Searching for the best lower bound from a fixed number of operators: 2 electrons in 3 orbitals of [H₂Al···H···SiH₃]⁺ with H1 1.67 Å from Al and 1.86 Å from Si

The reacting complex [H₂Al···H···SiH₃]⁺, with H1 1.67 Å from Al and 1.86 Å from Si, in a straight line. We keep 2 electrons in 3 atom-centred combinations of RHF/cc-pVDZ orbitals, and freeze the other 30. They are 1 = s(H1), 2 = sp(Al), 3 = p(Si).

Let a_p and b_p remove an up and a down electron from orbital p, and E_pq = a_p†a_q + b_p†b_q. Then H = Σ h_pq E_pq + ½ Σ (pq|rs) (E_pq E_rs − δ_qr E_ps) is defined by these rounded integrals, with h_pq = h_qp and (pq|rs) = (qp|rs) = (rs|pq). Any others are set to zero. That can drop small repulsion integrals, apart from their mean field, which we add to h. With that and the rounding, this H is only a model of the active space. Energies are in millihartree.
h11 = −1170, h22 = −659, h33 = −735, h12 = −280, h13 = 218, h23 = 23
(11|11) = 745, (11|22) = 322, (11|33) = 312, (22|22) = 342, (22|33) = 176, (33|33) = 409
(12|12) = 15, (13|13) = 13, (23|23) = 2
(11|12) = 25, (11|13) = −19, (11|23) = −9, (22|12) = 18, (22|13) = −9, (33|12) = 13, (33|13) = −10, (33|23) = −4
(12|23) = −2, (13|23) = 2

E₀ is the lowest energy of this finite-basis H for 2 electrons with total spin 0. ⟨H⟩ is linear in the moments γ_pq = ⟨E_pq⟩ and Γ(pq|rs) = ⟨E_pq E_rs⟩ − δ_qr γ_ps, the spin-free one- and two-electron reduced density matrices (RDMs). As H is real, we can take the state to be real, with γ_pq = γ_qp and Γ(pq|rs) = Γ(rs|pq) = Γ(qp|sr). Minimizing ⟨H⟩ over all values of the moments that meet a chosen set of necessary conditions is a semidefinite program, and gives a lower bound (the variational 2-RDM method, or bootstrap).

Our operators are the excitations E_pq, the triplet excitations M_pq = √6 b_p†a_q, the singlet pairs S_pq = b_q a_p + b_p a_q, the triplet pairs T_pq = √6 a_q a_p, the hole pairs S† and T†, and c_p = √2 a_p and c†. The square roots only clear fractions. Averaging a state over all directions of its spin leaves γ and Γ unchanged, so we always do so, for trial states too. Then γ and Γ determine the averages of our operators' products. Normal ordering gives
⟨E_pq†E_rs⟩ = δ_pr γ_qs + Γ(qp|rs)
⟨S_pq†S_rs⟩ = Γ(pr|qs) + Γ(ps|qr)
⟨c_p†c_q⟩ = γ_pq
For holes, add 2δ_pq w_rs + 2δ_rs w_pq − δ_ps w_rq − δ_rq w_ps to each Γ(pq|rs), where w = δ − γ.

The N-representability conditions that we impose are:
- Sum rules, two for the number of electrons and one for the total spin: R = Σ γ_pp − 2, R_pq = Σ_r Γ(pq|rr) − γ_pq and V_pq = Σ_r Γ(pr|rq) − γ_pq are zero.
- Box bounds: 0 ≤ γ_pp ≤ 2, 0 ≤ Γ(pp|qq) ≤ 4, and any other γ is within ±1 and Γ within ±2.
- ⟨A†A⟩ ≥ 0 for each single operator A above.
- The square O†O has ⟨O†O⟩ ≥ 0 for every real combination O of the operators in a chosen basis, so that their moment matrix ⟨A†B⟩ is positive semidefinite. It has a block for each type of operator, and the constant 1 counts as type E. Complete blocks give the P (S, T), Q (S†, T†) and G (E, M) conditions. With only two electrons, P alone would already be exact.

This H is small enough to diagonalize, so we do that first. To make a trial state, we take the main kets of the exact lowest state, and optimize and round their amplitudes. This trial state, which we don't normalize, gives an upper bound. In its kets, pq creates the singlet pair a_p†b_q† + a_q†b_p†, and pp creates a_p†b_p†.
ψ = 200|11⟩ + 123|12⟩ − 121|13⟩ − 64|23⟩ + 55|22⟩ + 46|33⟩
Its energy is U ≈ −2142.896, and its correlation energy, counted from the determinant of its most occupied natural orbitals, is 7.4. The orbitals hold 1.24, 0.39 and 0.37 electrons. By the gap we mean U minus the lower bound, and by a gain or loss a rise or fall of the lower bound. We also solve with complete blocks beforehand, and use that bound and E₀ to judge our progress and decide when to stop.

We start with the operators that act only within orbitals {1, 2}:
Block E: 1, E11, E12, E21, E22
Block M: M11, M12, M21, M22
Block S: S11, S12, S22
Block S†: S11†, S12†, S22†
Block T: T12
Block T†: T12†
Block c: c1, c2
Block c†: c1†, c2†
The bound is then −2538.

We may add 10 operators, and want the smallest gap. We first choose them greedily. At each step we look for single operators or small groups that would rule out the current minimizer, and shortlist them, mainly by cheap estimates that use ψ. We try each candidate by solving again, and keep the one that raises the bound most per operator. Those that we show or work through are picked afterwards: the winner, and a sample that favours large gains and violations. Choices are made before rounding, and ties or very near ties are broken arbitrarily. Gains, losses and computed bounds follow from the rounded gaps, so a very small gain or loss shows as zero. Moments, matrix entries, weights and other diagnostics are each rounded from unrounded values, so they can disagree in the last digits, or show as zero when small. Numbers are computed in floating point unless they are called proved. Proved bounds are rounded outwards, and the windows between them come from the printed numbers, as do percentages. By the minimizer we mean the optimal moments, taken near their analytic centre if they aren't unique.

The dual solution is a certificate: it writes ⟨H⟩ as the bound plus nonnegative terms, such as weighted squares. A term's slack is its value in ψ, so the slacks add up to the gap and show where the bound, or ψ, falls short. In a tight certificate, an operator's square can therefore have a large weight only if the operator nearly annihilates ψ. A certificate's split into squares isn't unique, so squares that we quote in different places can come from different splits.

Step 1. The gap is 395. We try 21 candidates, and show 12.
Slack in each block or other part of the certificate, leaving out any that rounds to zero: box bounds 310, single operators 56, E 6, M 8, S 2, S† 8, T† 5.
(a) The minimizer has Γ(12|31) = 2 (−0.26 in ψ; coefficient 0 in ⟨H⟩), γ12 = 0.91, γ13 = −1, γ22 = 0.62, γ23 = −1, γ33 = 0, Γ(12|21) = 0.49 and Γ(13|31) = 0. For O = E13 − 0.7 E12 + 0.7,
⟨O†O⟩ = [γ33 + Γ(13|31)] + 0.49[γ22 + Γ(12|21)] + 0.49 − 1.4[γ23 + Γ(12|31)] + 1.4γ13 − 0.98γ12 = 0.00 + 0.54 + 0.49 − 1.40 − 1.40 − 0.89 = −2.66, against 0.73 in ψ.
Adding E13 would constrain γ13, Γ(11|13), γ23 and Γ(12|31), whose box-bound terms have slack 138 + 39 + 24 + 11 = 212. It gains 189.
(b) For O = c3 + 0.7 c2,
⟨O†O⟩ = γ33 + 0.49γ22 + 1.4γ23 = 0.00 + 0.30 − 1.40 = −1.10, against 0.03 in ψ.
Adding c3 would constrain γ13 and γ23, whose box-bound terms have slack 138 + 24 = 162. It gains 249.
Gains from other candidates: E13, E23 and E32 → 332; E23, E31 and E32 → 329; E31 → 87; M13 → 82; M32 → 57; S13 → 59; S33 → 38; S13† → 79; T23† → 226; c3† → 84.
We keep c3, which takes an electron from p(Si). The operator c3 + 0.5 c1 takes an electron from the antibonding combination of p(Si) and s(H1), φ3 + 0.5φ1 (where φ_p is orbital p), which holds only 0.009 electrons. So its square averages to only 0.012 in ψ, against 0.37 for c3 alone. The new certificate has c3 in the square of c3 + 0.61 c1 + 0.06 c2, with weight 341, and its cross terms with c3 supply 414 of the coefficient 436 of γ13 in ⟨H⟩.

In tables, O combines the new operators, and perhaps some already in the basis, so that its square has a negative average at the minimizer.

Step 2. The gap is 146.2. We try 19 candidates, and show 7.
Slack by part: box bounds 133, single operators 4, M 1, S† 1, c 7.
Terms with most slack, taking at most one from each block: 16(2 − Γ(11|13)) has 39; 13(2 + Γ(13|13)) has 28.
The off-diagonal moments that lower the minimizer's energy most, relative to ψ, are Γ(11|13) = 2 (−0.43 in ψ; coefficient −38 in ⟨H⟩, counting every term with this moment), Γ(11|23) = 2 (−0.26 in ψ; coefficient −18 in ⟨H⟩), γ13 = −0.75 (−0.67 in ψ; coefficient 436 in ⟨H⟩) and Γ(13|13) = −2 (0.16 in ψ; coefficient 13 in ⟨H⟩).
The minimizer has Γ(11|13) = 2 (−0.43 in ψ; coefficient −38 in ⟨H⟩), γ11 = 1.18, γ13 = −0.75, γ33 = 0.48, Γ(11|11) = 0.57, Γ(11|33) = 0.40 and Γ(13|31) = 0.40. For O = S11† − 0.9 S13†,
⟨O†O⟩ = [4 − 4γ11 + 2Γ(11|11)] + 0.81[2 − γ11 − γ33 + Γ(11|33) + Γ(13|31)] − 1.8[2Γ(11|13) − 2γ13] = 0.42 + 0.92 − 9.90 = −8.56, against 0.35 in ψ.
Adding S13† would constrain Γ(11|13), Γ(11|23), Γ(12|31) and Γ(12|32), whose box-bound terms have slack 39 + 11 + 11 + 8 = 69. It gains 72.5.
Other candidates:
add | O | ⟨O†O⟩ | in ψ | gain
E23 | E22 + E23 | −3.9 | 0.01 | 55.6
E23, E31, E32 | E22 + E23 + 0.8 E32 + 0.4 E31 | −11 | 1.0 | 103.5
M13 | M13 + 0.9 M11 | −13 | 0.3 | 67.0
M32 | M32 − 0.8 M22 + 0.7 M21 | −17 | 1.3 | 54.5
S13 | S22 − 0.9 S13 | −6.5 | 1.0 | 48.9
S33 | S22 + S33 | −7.9 | 0.36 | 37.8
We keep S13†, which puts a singlet pair into s(H1) and p(Si). The new certificate has S13† in the square of S11† + 0.86 S12† + 0.25 S22† − 0.07 S13†, with weight 56, and its cross terms with S13† supply −16 of the coefficient −38 of Γ(11|13) in ⟨H⟩.

Step 3. The gap is 73.7. We try 20 candidates.
Off the diagonal, the energy is lowered most by Γ(13|22) = 1.91 (−0.14 in ψ; coefficient −18 in ⟨H⟩), γ13 = −0.74 (−0.67 in ψ; coefficient 436 in ⟨H⟩) and Γ(13|13) = −2 (0.16 in ψ; coefficient 13 in ⟨H⟩).
As a check, we then solve for each operator not yet in block E, with these gains: E13 → 9.6; E23 → 19.6; E31 → 4.0; E32 → 18.4; E33 → 0.0.
And for each not yet in block M: M13 → 3.8; M23 → 18.0; M31 → 9.5; M32 → 19.8; M33 → 0.0.
And for each not yet in block S: S13 → 11.8; S23 → 18.3; S33 → 37.7.
And for each not yet in block S†: S23† → 8.0; S33† → 35.0.
The best of these is also the best of our candidates. We keep S33, which takes a singlet pair from p(Si).

Steps 4 to 6, showing only what we keep:
step | gap | add | O | ⟨O†O⟩ | in ψ | gain
4 | 36.0 | M32 | M22 − M32 | −10 | 1.6 | 19.7
5 | 16.27 | S13 | S13 + 0.9 S11 | −0.69 | 0.12 | 15.67
6 | 0.600 | S23 | S12 + 0.9 S23 − 0.6 S11 | −0.40 | 0.11 | 0.595

With 6 operators added, the bound is −2142.901 and the gap is 0.005. We stop here, because the gap is already small enough. From now on we allow only 6 operators, instead of 10.

Later choices can make earlier ones redundant, so we next try swaps. We take out each of the added operators in turn, try up to 20 likely others in its place, and list the best of them. For up to seven rounds we make the best swap, unless it gains very little. After the first round, a table may show only the best swap and a random sample of the others.

Swap 1. The gap is 0.005.
Slack by part: M 0.002, S 0.003.
Terms with most slack: the square of S23 − 0.97 S12 + 0.62 S33 − 0.54 S13 + … with weight 75 has 0.003; the square of M22 + 0.53 M11 − 0.42 M32 − 0.34 M21 + … with weight 74 has 0.002.
take out | gap without it | put in | gap then
M32 | 0.005 | – | –
S13 | 11.52 | M31 | 3.25
S23 | 0.600 | M13 | 0.232
S33 | 42.6 | S33† | 4.14
S13† | 0.005 | – | –
c3 | 0.005 | – | –
These swaps would gain very little, if anything, so we stop.

A greedy search favours the blocks that it has already opened. So for each block that lacks more than 3 operators at the start, we also try filling it first, and using the others only once it stops gaining. In both stages we undo any last steps that gain little per operator. These are the operators picked, with the gap after each:
Block E first: E13 → 206.4; E31 → 45.5; E23 → 13.17; E32 → 8.89; S13† → 2.401; S33 → 1.045.
Block M first: M13 → 313; M31 → 37.8; M23 → 4.39; M32 → 0.209; S13 → 0.005.
We also try a beam search, with a tighter shortlist. It extends each basis by only its most promising candidates, and keeps the best four such bases of each size, counting those with equal gaps as one. It picks these, with the gap after each: E13 → 206.4; E31 → 45.5; E32 → 13.18; S33 → 6.43; S13 → 1.761; S23 → 0.005.

We can also work downwards, by completing blocks and then repeatedly dropping the new operators that the certificate needs least, until few enough are left:
blocks completed | new operators | gap with them all | left after pruning | gap
all | 22 | 0.005 | M13, M31, M32, S13, S23, S33 | 0.005

The greedy choice is still the best that we kept, with a gap of 0.005.

Completing every block, which gives all of P, Q and G, would leave a gap of 0.005. Adding the T1 and T2 conditions as well, ⟨O†O + OO†⟩ ≥ 0 for every cubic O, would leave 0.005.

For a proof in whole numbers, we take the conditions that we chose, and leave out operators or split blocks wherever that loses little. We then search for whole numbers near their sum-of-squares certificate for 100⟨H⟩, by lattice reduction and simulated annealing, having found nothing good enough for 20⟨H⟩ or 40⟨H⟩. Each Gram matrix Z below is given by its lower triangle. It is positive semidefinite, since in Gaussian elimination every pivot is positive, and so Σ Z_AB ⟨A†B⟩ ≥ 0.

S23: 46346
S12: 10350 32546
S22: 1150 −13100 29167
S13: −13250 700 −100 28146
S33: 950 100 50 10400 27048
S11: 0 −12750 375 9950 325 13698
Pivots: 46346, 30235, 23238, 23769, 22223, 0.85

Sum rules: −107146 R + 15727 R11 + 29100 R12 − 22500 R13 − 16073 R22 − 3200 R23 − 12673 R33 − 5873 V11 + 26900 V12 − 21100 V13 − 25173 V22 − 1400 V23 − 20973 V33
Subtract the averages of all these from 100⟨H⟩. For example, these coefficients of 100⟨H⟩ split as follows:
γ12: −56000 = −56000 (sum rules)
γ13: 43600 = 43600 (sum rules)
γ23: 4600 = 4600 (sum rules)
Γ(11|12): 5000 = −51000 (S) + 56000 (sum rules)
Γ(11|13): −3800 = 39800 (S) − 43600 (sum rules)
Γ(11|23): −1800 = 1400 (S) − 3200 (sum rules)
Γ(12|21): 1500 = 32546 (S) − 31046 (sum rules)
Γ(12|22): 3600 = −52400 (S) + 56000 (sum rules)
The remainder is −214292 + 12Γ(22|22), which by the box bounds is at least −214292.
So E₀ ≥ −214292/100. The computed bound was −2142.901, so this shorter proof gives up 0.019.

With the trial state, we have proved −2142.920 ≤ E₀ ≤ −2142.896, a window of 0.024, or 0.32% of ψ's correlation energy. Our earlier diagonalization gave E₀ ≈ −2142.902, so the lower bound is off by 0.018 and the upper by 0.006.